The lowest π level of NeH¹⁰⁺ at R = 0.31, by local energies

In atomic units and in the 3D continuum, one electron has h = −∇²/2 − 10/r₁ − 1/r₂, with the two centres fixed 0.31 apart. Bound its lowest energy E with angular momentum 1 about the axis.

Final and intermediate bounds are rounded outwards (lower ones down, upper ones up), with their coefficients and those of P rounded in the safe direction. Gaps come from the printed bounds.

1. The united atom. Giving the centres 10/11 and 1/11 of the kinetic energy makes h an average of two atoms of charge 11, whose lowest level here has n = 2: E ≥ −11²/8 = −15.125.

2. Separation. Put ξ = (r₁ + r₂)/0.31, η = (r₂ − r₁)/0.31, x = (1 − η)/2 and ψ = ρe^(iφ)·(ξ + c)^σ·e^(βη − pξ)P(x), with σ = 3.41/(2p) − 2. Then hψ/ψ + 2p²/0.31² = (GP/P − f)/(2r₁r₂), where y = 1/(ξ + c),
f = σ[2pc + σ + 3 − 2(p(c² − 1) + c(σ + 1))y + (σ − 1)(c² − 1)y²] and GP = x(1 − x)(4(p² − β²)P + 4βP′ − P″) + (1 − 2x)((4β − 2.79)P − 2P′).
By Barta's inequality, P > 0 and GP ≥ P·max f prove that h, at angular momentum 1, is at least −2p²/R², with R the distance between the centres. P comes from the power series, and a polynomial is nonnegative on [0, 1] if its coefficients' running sums are. Here ρ and φ are cylindrical coordinates.
At p = 0.8368, σ = 3.41/1.6736 − 2 ≈ 0.037524, and c = 0.64 gives f ≤ 0.15418 − 0.01275y + 0.02133y² ≤ 0.15434 for 0 < y ≤ 1/1.64.
With β = 0.6, P = 1 − 0.2722x + 0.0911x² has GP − 0.15434P = 0.00006 + 0.000426308x + 0.008270625488x² + 0.128206397568x³ − 0.123981357056x⁴, with running sums 0.00006, 0.000486308, 0.008756933488, 0.136963331056, 0.012981974.
So E ≥ −2·0.8368²/0.31² ≥ −14.5731.
At p = 0.8363, σ = 3.41/1.6726 − 2 ≈ 0.038742, and c = 0.64 gives f ≤ 0.15920 − 0.01325y + 0.02199y² ≤ 0.15930 for 0 < y ≤ 1/1.64.
With β = 0.5, P = 1 − 0.4747x + 0.1633x² − 0.0267x³ + 0.0068x⁴ has GP − 0.15930P = 0.0001 + 0.00022347x + 0.000046216228x² + 0.00022321488x³ + 0.0148165156x⁴ + 0.01656329046x⁵ − 0.012223617168x⁶, with running sums 0.0001, 0.00032347, 0.000369686228, 0.000592901108, 0.015409416708, 0.031972707168, 0.01974909.
So E ≥ −2·0.8363²/0.31² ≥ −14.5557.

3. A trial state. Take ρe^(iφ)·e^(−0.83ξ)Y with Y = 1 + 0.7η + 0.26η². The volume element is (ξ² − η²)dξ dη. So for charges Z₁ and Z₂ and a decay rate w in ξ, ⟨h⟩ = 2⟨w²(ξ² − 1) + (1 − η²)Y′²/Y² − R(Z₁ + Z₂)ξ − R(Z₁ − Z₂)η⟩/(R²⟨ξ² − η²⟩), with separate averages over ξ and η. The prefactor is harmonic, so it only changes the weights. The weight (ξ² − 1)e^(−1.66ξ) on ξ > 1 gives ⟨ξ⟩ = 26839/11039 and ⟨ξ²⟩ ≈ 6.858528. Also
Y² = 1 + 1.4η + 1.01η² + 0.364η³ + 0.0676η⁴ and (1 − η²)Y′² = 0.49 + 0.728η − 0.2196η² − 0.728η³ − 0.2704η⁴.
The weight (1 − η²)Y² has mean 52841/65625 on |η| < 1, and gives ⟨η⟩ = 13615/52841, ⟨η²⟩ ≈ 0.2399336 and ⟨(1 − η²)Y′²/Y²⟩ = 18502/52841. So
⟨h⟩ ≈ 2(0.83²·5.858528 + 0.3501448 − 3.41·2.431289 − 2.79·0.2576598)/(0.31²(6.858528 − 0.2399336)), and ⟨h⟩ ≤ −14.5381.

Result: −14.5557 ≤ E ≤ −14.5381. Relative to the trial state's total binding, 14.5381, the gaps are 4.0% (united atom), 0.24% (P of degree 2) and 0.12% (P of degree 4). Numerical separation gives −14.5437 (uncertified), 0.012 above the lower bound and 0.0056 below the upper. At p = 0.8363, the best functions of ξ and η would have max f ≈ 0.157472 and min GP/P ≈ 0.161280 (uncertified), where the proof has 0.15930 for both.
With the centres' own energy 10/0.31, the total lies between 17.7023 and 17.7200, at least 30.2023 above the separated limit −25/2.

Second case. One electron has h = −∇²/2 − 10/r₁ − 1/r₂, with the two centres fixed 0.62 apart.

1. The united atom. As in the last case.

2. Separation. Put ξ = (r₁ + r₂)/0.62, η = (r₂ − r₁)/0.62, x = (1 − η)/2 and ψ = ρe^(iφ)·(ξ + c)^σ·e^(βη − pξ)P(x), with σ = 6.82/(2p) − 2. Then hψ/ψ + 2p²/0.62² = (GP/P − f)/(2r₁r₂), where y = 1/(ξ + c),
f = σ[2pc + σ + 3 − 2(p(c² − 1) + c(σ + 1))y + (σ − 1)(c² − 1)y²] and GP = x(1 − x)(4(p² − β²)P + 4βP′ − P″) + (1 − 2x)((4β − 5.58)P − 2P′).
At p = 1.641, σ = 6.82/3.282 − 2 ≈ 0.078001, and c = 0.76 gives f ≤ 0.4347 − 0.0196y + 0.0304y² ≤ 0.4347 for 0 < y ≤ 1/1.76.
With β = 1.3, P = 1 − 0.41x + 0.22x² has GP − 0.4347P = 0.0053 + 0.013551x + 0.47291716x² + 0.40646012x³ − 0.88253528x⁴, with running sums 0.0053, 0.018851, 0.49176816, 0.89822828, 0.015693.
So E ≥ −2·1.641²/0.62² ≥ −14.0109.
At p = 1.635, σ = 6.82/3.27 − 2 ≈ 0.085627, and c = 0.754 gives f ≤ 0.47534 − 0.01936y + 0.03379y² ≤ 0.47534 for 0 < y ≤ 1/1.754.
With β = 1.2, P = 1 − 0.628x + 0.292x² − 0.053x³ + 0.027x⁴ has GP − 0.47534P = 0.00066 + 0.00285352x − 0.00340048x² − 0.00007898x³ + 0.21917532x⁴ − 0.081648x⁵ − 0.1331883x⁶, with running sums 0.00066, 0.00351352, 0.00011304, 0.00003406, 0.21920938, 0.13756138, 0.00437308.
So E ≥ −2·1.635²/0.62² ≥ −13.9086.

3. A trial state. Take ρe^(iφ)·e^(−1.6ξ)Y with Y = 1 + 1.5η + 1.3η² + 0.6η³. The weight (ξ² − 1)e^(−3.2ξ) on ξ > 1 gives ⟨ξ⟩ = 571/336 and ⟨ξ²⟩ = 4199/1344. Also
Y² = 1 + 3η + 4.85η² + 5.1η³ + 3.49η⁴ + 1.56η⁵ + 0.36η⁶ and (1 − η²)Y′² = 2.25 + 7.8η + 9.91η² + 1.56η³ − 8.92η⁴ − 9.36η⁵ − 3.24η⁶.
The weight (1 − η²)Y² has mean 4001/2625 on |η| < 1, and gives ⟨η⟩ = 1945/4001, ⟨η²⟩ ≈ 0.3467694 and ⟨(1 − η²)Y′²/Y²⟩ = 5798/4001. So
⟨h⟩ ≈ 2(1.6²·2.124256 + 1.449138 − 6.82·1.699405 − 5.58·0.4861285)/(0.62²(3.124256 − 0.3467694)), and ⟨h⟩ ≤ −13.8906.

Result: −13.9086 ≤ E ≤ −13.8906. Relative to the trial state's total binding, 13.8906, the gaps are 8.9% (united atom), 0.87% (P of degree 2) and 0.13% (P of degree 4). Numerical separation gives −13.8954 (uncertified). At p = 1.635, the best functions of ξ and η would have max f ≈ 0.473350 and min GP/P ≈ 0.480360 (uncertified), where the proof has 0.47534 for both.
With the centres' own energy 10/0.62, the total lies between 2.2204 and 2.2385, at least 14.7204 above the separated limit −25/2.